Building a superpotential for the tanh-regularized Coulomb potential in two dimensions, one function at a time

In the continuum in two dimensions, H = −½∇² + V(r) in atomic units, with V(r) = −tanh(0.02r)/r. Bound the lowest level E with m = 0 and with |m| = 1 by factorizing H. Errors are relative to the binding energy.

Bounds are rounded outwards (lower ones down, upper ones up). Errors come from the printed numbers, unless stated otherwise; those marked "under" are worst cases, rounded up.

For m = 0 and any φ(r), let A = d/dr − 1/(2r) + φ. On reduced radial functions H = ½A†A + L, where L = V + ½(φ′ + φ/r − φ²), so E ≥ inf L (Barta), as A†A ≥ 0. If the solution of Au = 0 has a finite norm and energy, it gives the upper bound ⟨L⟩. Maximizing inf L is a convex problem. Of 27 candidate terms, each step adds the one that does best and can be rounded and proved in interval arithmetic, with near ties going to the shorter formula. A few of the others, picked by rank, are compared with it, using unrounded and uncertified optima. The tables give each step's bounds, L at a few radii, and the time to round and prove the lower bound. Errors are measured from the middle of the node count's interval.

1. Alone, r/√(2500 + r²) leaves an error of 0.51%. Using r/(2500 + r²) instead would make it 2.7 times as large, and using r e^(−0.0004r²) instead would make it 3.2 times as large. With φ = 0.11r/√(2500 + r²), L = −tanh(0.02r)/r + 0.11/√(2500 + r²) − 0.00605r²/(2500 + r²) − 0.055r²/(2500 + r²)^(3/2) ≥ −0.017933, tightest at r ≈ 22. Here u = √r exp(−0.11√(2500 + r²)).
2. Adding r/(2500 + r²) removes 96% of the error. That gain would be 82% as large with r e^(−0.0004r²), under 1% with 1/√r and under 1% with a constant. With φ = 0.176r/√(2500 + r²) − 3.416r/(2500 + r²), L = −tanh(0.02r)/r + 0.176/√(2500 + r²) − 3.416/(2500 + r²) − 0.015488r²/(2500 + r²) + 0.513216r²/(2500 + r²)^(3/2) − 2.418528r²/(2500 + r²)² ≥ −0.0178464, tightest at r ≈ 0 and 29. Here u = √r (2500 + r²)^(1.708) exp(−0.176√(2500 + r²)).
3. Adding r e^(−0.0004r²) removes 97% of the error. That gain would be 71% as large with r/√(400 + r²), 24% with e^(−0.02r) and under 1% with 1/r. With φ = 0.17366r/√(2500 + r²) − 2.7002r/(2500 + r²) − 0.0002356r e^(−0.0004r²), φ′ = 434.15/(2500 + r²)^(3/2) + 2.7002(50 + r)(r − 50)/(2500 + r²)² + 0.00000018848(r² − 1250)e^(−0.0004r²) and L ≥ −0.01784249, tightest at r ≈ 0, 24 and 51.

A validated node count gives −0.0178423553 < E < −0.0178423551.
step | lower | error | upper | error | L(2) | L(8.8) | L(18) | L(31) | L(50) | time
1 | −0.017933 | 0.51% | −0.0178346 | 0.043% | −0.017803 | −0.017844 | −0.017921 | −0.017848 | −0.017090 | 30 ms
2 | −0.0178464 | 0.023% | −0.017842323 | 0.00018% | −0.0178463 | −0.0178445 | −0.0178435 | −0.0178459 | −0.0177829 | 80 ms
3 | −0.01784249 | 0.00076% | −0.01784235516 | under 8×10⁻⁷% | −0.01784247 | −0.01784236 | −0.01784240 | −0.01784232 | −0.01784248 | 0.1 s

Refitting without one term multiplies the final unrounded error by 1100 (r/√(2500 + r²)), 150 (r/(2500 + r²)) and 31 (r e^(−0.0004r²)).

For |m| = 1, L = V + ½(φ′ + 3φ/r − φ²).

1. Alone, r/(10000 + r²) leaves an error of 0.27%. Using r e^(−0.0001r²) instead would make it 1.4 times as large, and using r/√(2500 + r²) instead would make it 3.3 times as large. With φ = 21r/(10000 + r²), L = −tanh(0.02r)/r + 42/(10000 + r²) − 241.5r²/(10000 + r²)² ≥ −0.015879, tightest at r ≈ 31. Here u = r^(3/2) (10000 + r²)^(−21/2).
2. Adding r/√(10000 + r²) removes 90% of the error. That gain would be 83% as large with r e^(−0.0004r²). With φ = 11.5r/(10000 + r²) + 0.093r/√(10000 + r²), L = −tanh(0.02r)/r + 0.186/√(10000 + r²) + 23/(10000 + r²) − 0.0043245r²/(10000 + r²) − 1.116r²/(10000 + r²)^(3/2) − 77.625r²/(10000 + r²)² ≥ −0.01584, tightest at r ≈ 0 and 39. Here u = r^(3/2) (10000 + r²)^(−5.75) exp(−0.093√(10000 + r²)).
3. Adding r/√(2500 + r²) removes 91% of the error. That gain would be 99% as large with r e^(−0.0004r²). With φ = 6.8r/(10000 + r²) + 0.1195r/√(10000 + r²) + 0.010398r/√(2500 + r²), φ′ = −6.8(100 + r)(r − 100)/(10000 + r²)² + 1195/(10000 + r²)^(3/2) + 25.995/(2500 + r²)^(3/2) and L ≥ −0.01583613, tightest at r ≈ 23 and 48.

A validated node count gives −0.0158357246 < E < −0.0158357245.
step | lower | error | upper | error | L(7) | L(19) | L(30) | L(43) | L(70) | time
1 | −0.015879 | 0.27% | −0.0158334 | 0.015% | −0.015808 | −0.015848 | −0.015878 | −0.015828 | −0.015159 | 20 ms
2 | −0.01584 | 0.027% | −0.015835689 | 0.00022% | −0.0158391 | −0.0158364 | −0.0158377 | −0.0158392 | −0.015723 | 80 ms
3 | −0.01583613 | 0.0026% | −0.01583572381 | 4.7×10⁻⁶% | −0.01583456 | −0.01583599 | −0.01583594 | −0.01583595 | −0.0158200 | 0.1 s

At step 3 the dual optimum (uncertified), the lowest-energy distribution that these terms can't rule out, puts probabilities 0.695 and 0.305 at r ≈ 23.7 and 47.4. Its ⟨r⟩ ≈ 30.9 and ⟨V⟩ ≈ −0.0177 compare with the true 30.7 and −0.0177.

These factorizations alone put the excitation energy between 0.00200622 and 0.00200677.